Sums of squares for the J₁–J₂ XX chain

Each site n ∈ ℤ has a spin ½, with Pauli matrices Xₙ, Yₙ, Zₙ, and

H = Σₙ [XₙXₙ₊₁ + YₙYₙ₊₁ + 2 (XₙXₙ₊₂ + YₙYₙ₊₂)].

Bound the ground-state energy per site, e, by writing H as a constant plus squares.

Bounds are rounded outwards (lower ones down, upper ones up), but values after ≈ are rounded to the nearest. Gaps come from the printed numbers, unless stated otherwise.

Term by term, e ≥ −6. Anticommuting terms do better: (X₁X₂ + Y₂Y₃)² = 2 and (2X₁X₃ + 2Y₃Y₅)² = 8, so e ≥ −√2 − √8 ≥ −4.243.

A square A†A has a nonnegative mean, and a Pauli string's lies in [−1, 1]. Write ≃ for equality once summed over translates.
A = 10 + 2X₂X₃ + 2Y₃Y₄ + 7X₁X₃ + 7Y₃Y₅ has A†A = 206 + 28X₁X₂ + 40X₂X₃ + 40Y₃Y₄ + 28Y₄Y₅ + 140X₁X₃ + 140Y₃Y₅ ≃ 206 + 68X₁X₂ + 68Y₁Y₂ + 140X₁X₃ + 140Y₁Y₃.
The summand of H is then ≃ (1/70) A†A − 103/35 + (1/35) X₁X₂ + (1/35) Y₁Y₂, so e ≥ −103/35 − 1/35 − 1/35 = −3.

A better choice:
B = 3 + X₂X₃ + Y₃Y₄ + 2X₁X₃ + 2Y₃Y₅ has B†B = 19 + 4X₁X₂ + 6X₂X₃ + 6Y₃Y₄ + 4Y₄Y₅ + 12X₁X₃ + 12Y₃Y₅ ≃ 19 + 10X₁X₂ + 10Y₁Y₂ + 12X₁X₃ + 12Y₁Y₃.
C = 10 + 2Y₂Y₃ + 2X₃X₄ + 7Y₁Y₃ + 7X₃X₅ has C†C = 206 + 28Y₁Y₂ + 40Y₂Y₃ + 40X₃X₄ + 28X₄X₅ + 140Y₁Y₃ + 140X₃X₅ ≃ 206 + 68X₁X₂ + 68Y₁Y₂ + 140X₁X₃ + 140Y₁Y₃.
The summand of H is then ≃ (1/146) B†B + (1/73) C†C − 431/146, so e ≥ −431/146 ≈ −2.9521.

Matrix-product states of bond dimension χ give e ≤ −2.279 (χ = 2), −2.526 (χ = 4), −2.559 (χ = 8), −2.572 (χ = 16) and −2.576 (χ = 32). From its unrounded means, the best has ⟨B†B⟩ = 3.27 and ⟨C†C⟩ = 25.81. With their weights these contribute 0.022 + 0.354 = 0.376, which up to rounding is its excess over −431/146. The best product state found has −2.062, which puts the correlation energy at about 0.514. Gaps to −2.576 below are fractions of that.

A semidefinite program finds the best squares built from all strings, of limited length, in a window of sites, with leftover terms of H bounded by their size:

most factors | most sites spanned | window | strings | e ≥ | gap | time
1 | 1 | 4 | 13 | −4.12501 | 301% | 0.02 s
1 | 1 | 12 | 37 | −4.12501 | 301% | 0.03 s
2 | 2 | 4 | 40 | −4.00001 | 277% | 0.03 s
2 | 2 | 10 | 112 | −4.00001 | 277% | 0.07 s
2 | 3 | 6 | 100 | −2.915 | 66% | 0.07 s
3 | 3 | 4 | 112 | −4.00001 | 277% | 0.05 s
3 | 3 | 6 | 208 | −2.882 | 60% | 0.2 s
2 | 3 | 10 | 184 | −2.830 | 49% | 0.2 s
3 | 3 | 8 | 304 | −2.847 | 53% | 0.9 s
3 | 3 | 12 | 496 | −2.747 | 33% | 6 s
3 | 4 | 6 | 397 | −2.859 | 55% | 0.9 s
4 | 4 | 6 | 640 | −2.859 | 55% | 3 s

So −2.747 ≤ e ≤ −2.576. The lower bound comes from the row (3, 3, 12), by a separate certificate that is not printed. The row (2, 3, 10) falls from −2.830 to −2.854 when the squares may not use Yₙ anywhere, −2.854 without Xₙ, −2.845 without XₙZₙ₊₂, −2.845 without YₙZₙ₊₂, −2.845 without ZₙYₙ₊₂ and −2.845 without ZₙXₙ₊₂. Dropping Zₙ or YₙXₙ₊₂ alone widens its unrounded gap by under 1%. Other strings, which it uses no more than these, were not tested.

uncertified mean | best row's optimum | trial state
XₙXₙ₊₁ | −0.050 | −0.032
YₙYₙ₊₁ | −0.050 | −0.036
XₙXₙ₊₂ | −0.662 | −0.635
YₙYₙ₊₂ | −0.662 | −0.619